Choosing moments to bound the energy of a C₁₈H₁₄ hydrocarbon with three hexagons in the Hubbard model

The molecule is C₁₈H₁₄, with the SMILES C=C1C=C2C=CC=CC2=CC1=CC1=CC=CC=C1. Its 18 carbons, numbered in that order, have one π orbital each, and the 20 bonds are 1–2–…–18, 2–11, 4–9 and 13–18. The Hamiltonian is H = −t Σ hᵢⱼ + U Σ nᵢ↑nᵢ↓, where hᵢⱼ = Σσ (c†ᵢσ cⱼσ + h.c.) hops along a bond. Here t = 1 and U = 4, so energies are in units of t.

E₀ is the lowest energy of this finite lattice model with 18 π electrons. Which of 11 families of constraints raise a lower bound on it most cheaply?

Bounds are rounded outwards (lower ones down, upper ones up). Unless stated otherwise, gaps and percentages come from the printed numbers.

The Hückel levels are ±2.396, ±2.131, ±1.826, ±1.414, ±1.255, ±1.101, ±1, ±0.757 and ±0.145, so 18 free electrons close a shell below a gap of 0.290, at a total of −24.05. With the interaction, the best determinant found, which breaks spin symmetry with |n↑ − n↓| up to 0.89, gives E₀ ≤ −9.248, and a matrix-product state of bond dimension 200 gives E₀ ≤ −11.242. Their difference, 1.994, serves as the correlation energy.

A ground state makes the matrix ⟨A†B⟩ positive semidefinite for A, B in any list of operators, and has ⟨A†(Σnᵢ − 18)⟩ = 0, so the least ⟨H⟩ under these conditions is a lower bound. The first list has 1, cᵢσ, nᵢ, nᵢ↑nᵢ↓, cᵢ↑cᵢ↓, the spins Sᵢ and their adjoints. Averaging over spin rotations, particle–hole conjugation and the symmetry (14↔18, 15↔17) leaves 573 unknown moments, and the bound is −24.052, which up to rounding is no better than dropping the interaction. No state has the optimal moments found. They make atom 2 empty, single and double with probabilities p₀ = 0.000, p₁ = 1.000 and p₂ = 0.000, for which Cauchy–Schwarz limits √(⟨h₁₂⟩² + ⟨h₂₃⟩² + ⟨h₂,₁₁⟩²) to √(8p₁)(√p₀ + √p₂) = 0.00, yet they have √(1.474² + 1.037² + 0.787²) = 1.97.

At atom 2 the equations of motion are
  [c₂↑, H] = −c₁↑ − c₃↑ − c₁₁↑ + 4n₂↓c₂↑,
  [n₂↓c₂↑, H] = 4n₂↓c₂↑ − (n₂↓c₁↑ − S⁻₂c₁↓ + c†₁↓c₂↑c₂↓) − (n₂↓c₃↑ − S⁻₂c₃↓ + c†₃↓c₂↑c₂↓) − (n₂↓c₁₁↑ − S⁻₂c₁₁↓ + c†₁₁↓c₂↑c₂↓).
They suggest some of these 11 candidates, each taken together with adjoints, spin-rotated images and i ↔ j:
- Hubbard operators: nᵢ↓cᵢ↑ on the 18 atoms
- bond hops: c†ᵢσ cⱼσ′ on the 20 bonds
- bond pairs: cᵢσ cⱼσ′ on the 20 bonds
- spin-dressed electrons: Sᶻᵢcⱼ↑ + S⁻ᵢcⱼ↓ on the 20 bonds
- charge-dressed electrons: nᵢcⱼ↑ on the 20 bonds
- spin-3/2 operators: S⁺ᵢcⱼ↓ on the 20 bonds
- assisted hops: Σσ (nᵢ,−σ − ½)c†ᵢσ cⱼσ on the 20 bonds
- distant hops: c†ᵢσ cₖσ′ on the 27 pairs i, k two bonds apart
- distant pairs: cᵢσ cₖσ′ on the 27 pairs i, k two bonds apart
- two-site density matrices: ρ ⪰ 0 on the 20 bonds
- three-site density matrices: ρ ⪰ 0 on the 27 connected triples

Each round tries every candidate left. The table gives the share of the remaining gap that it closes, and in brackets the moments that it adds. Of those that close at least 2% and a third of the round's largest share, the best per added moment is kept. A row ends when its family is kept. We stop after five rounds. Figures for sets whose bounds aren't printed use unrounded values.

candidate | round 1 | round 2 | round 3 | round 4 | round 5
Hubbard operators | 86% (179) | 79% (162)
bond hops | 80% (788) | 71% (788) | 0.4% (788) | 11% (764) | 0% (764)
bond pairs | 47% (284) | 31% (284) | 0% (284) | 0% (260) | 0% (260)
spin-dressed electrons | 0% (520) | 39% (503) | 51% (747)
charge-dressed electrons | 60% (520) | 42% (503) | 19% (747) | 3% (1217) | 2% (1217)
spin-3/2 operators | 0% (322) | 12% (305) | 0% (305) | 18% (235)
assisted hops | 42% (1589) | 32% (1572) | 0% (1572) | 0% (1572) | 0% (1572)
distant hops | 0% (1660) | 12% (1660) | 0% (1614) | 15% (1530) | 0.1% (1530)
distant pairs | 0% (916) | 8% (916) | 0% (870) | 13% (870) | 0% (870)
two-site density matrices | 32% (17)
three-site density matrices | 71% (855) | 57% (838) | 15% (792) | 22% (676) | 5% (676)

round | added | moments | largest block | seconds for the kept set | E₀ ≥ | gap/correlation energy
1 | two-site density matrices | 590 | 17 | 0.8 | −19.978 | 438%
2 | Hubbard operators | 752 | 32 | 0.7 | −13.072 | 92%
3 | spin-dressed electrons | 1499 | 66 | 3.8 | −12.138 | 45%
4 | spin-3/2 operators | 1734 | 66 | 2.8 | −11.974 | 37%
5 | three-site density matrices | 2410 | 66 | 11 | −11.939 | 35%

The spin-dressed electrons work together with the two-site density matrices: they raise the bound by under 0.001 in round 1, but by 3.395 in round 2. Once the Hubbard operators are in, the gain from bond hops falls from 6.219 to 0.008. Leaving one family out of the final set multiplies its gap by 1.00 (two-site density matrices), 2.6 (Hubbard operators), 2.2 (spin-dressed electrons), 1.00 (spin-3/2 operators) and 1.05 (three-site density matrices).

Here are some uncertified moments of the optima found, beside the symmetry-averaged trial state's. Spin correlations are left out where the energy needn't fix them yet.

moment | round 1 | round 2 | round 5 | trial state
⟨n₁↑n₁↓⟩ | 0.045 | 0.049 | 0.060 | 0.062
⟨n₂↑n₂↓⟩ | 0.045 | 0.115 | 0.122 | 0.125
⟨n₃↑n₃↓⟩ | 0.045 | 0.079 | 0.097 | 0.099
⟨n₄↑n₄↓⟩ | 0.045 | 0.112 | 0.124 | 0.130
⟨n₅↑n₅↓⟩ | 0.064 | 0.088 | 0.102 | 0.106
⟨n₆↑n₆↓⟩ | 0.064 | 0.094 | 0.104 | 0.108
⟨n₇↑n₇↓⟩ | 0.064 | 0.094 | 0.104 | 0.108
⟨h₁₂⟩ | 1.142 | 1.082 | 1.036 | 1.060
⟨h₂₃⟩ | 1.142 | 0.945 | 0.930 | 0.869
⟨h₂,₁₁⟩ | 1.089 | 0.795 | 0.746 | 0.726
⟨h₃₄⟩ | 1.141 | 0.970 | 0.999 | 0.975
⟨h₄₅⟩ | 1.124 | 0.947 | 0.912 | 0.850
⟨h₄₉⟩ | 1.071 | 0.850 | 0.814 | 0.843
⟨h₅₆⟩ | 1.334 | 1.089 | 1.135 | 1.150
⟨S₁·S₂⟩ | – | – | −0.365 | −0.380
⟨S₂·S₃⟩ | – | – | −0.258 | −0.237
⟨S₂·S₁₁⟩ | – | – | −0.154 | −0.156
⟨S₃·S₄⟩ | – | – | −0.296 | −0.292
⟨S₄·S₅⟩ | – | – | −0.248 | −0.214
⟨S₄·S₉⟩ | – | – | −0.176 | −0.196

With the multipliers checked in interval arithmetic, the families kept give −11.939 ≤ E₀ ≤ −11.242. For other values of U, here is the bracket with the first list and Hubbard operators, and the share of it that one more family closes. Families that would need 1800 moments or more in the original model are left out.

U | 1 | 2 | 8 | 16
E₀ ≤ | −19.881 | −16.369 | −6.358 | −3.302
E₀ ≥ | −20.221 | −17.273 | −8.452 | −4.746
bond hops | 0% | 0% | 0.1% | 0.1%
bond pairs | 0% | 0% | 0% | 0%
spin-dressed electrons | 47% | 52% | 52% | 55%
charge-dressed electrons | 16% | 18% | 19% | 16%
spin-3/2 operators | 0% | 0% | 0% | 0%
distant pairs | 0% | 0% | 0% | 0%
two-site density matrices | 0% | 0% | 0% | 0%
three-site density matrices | 5% | 9% | 27% | 39%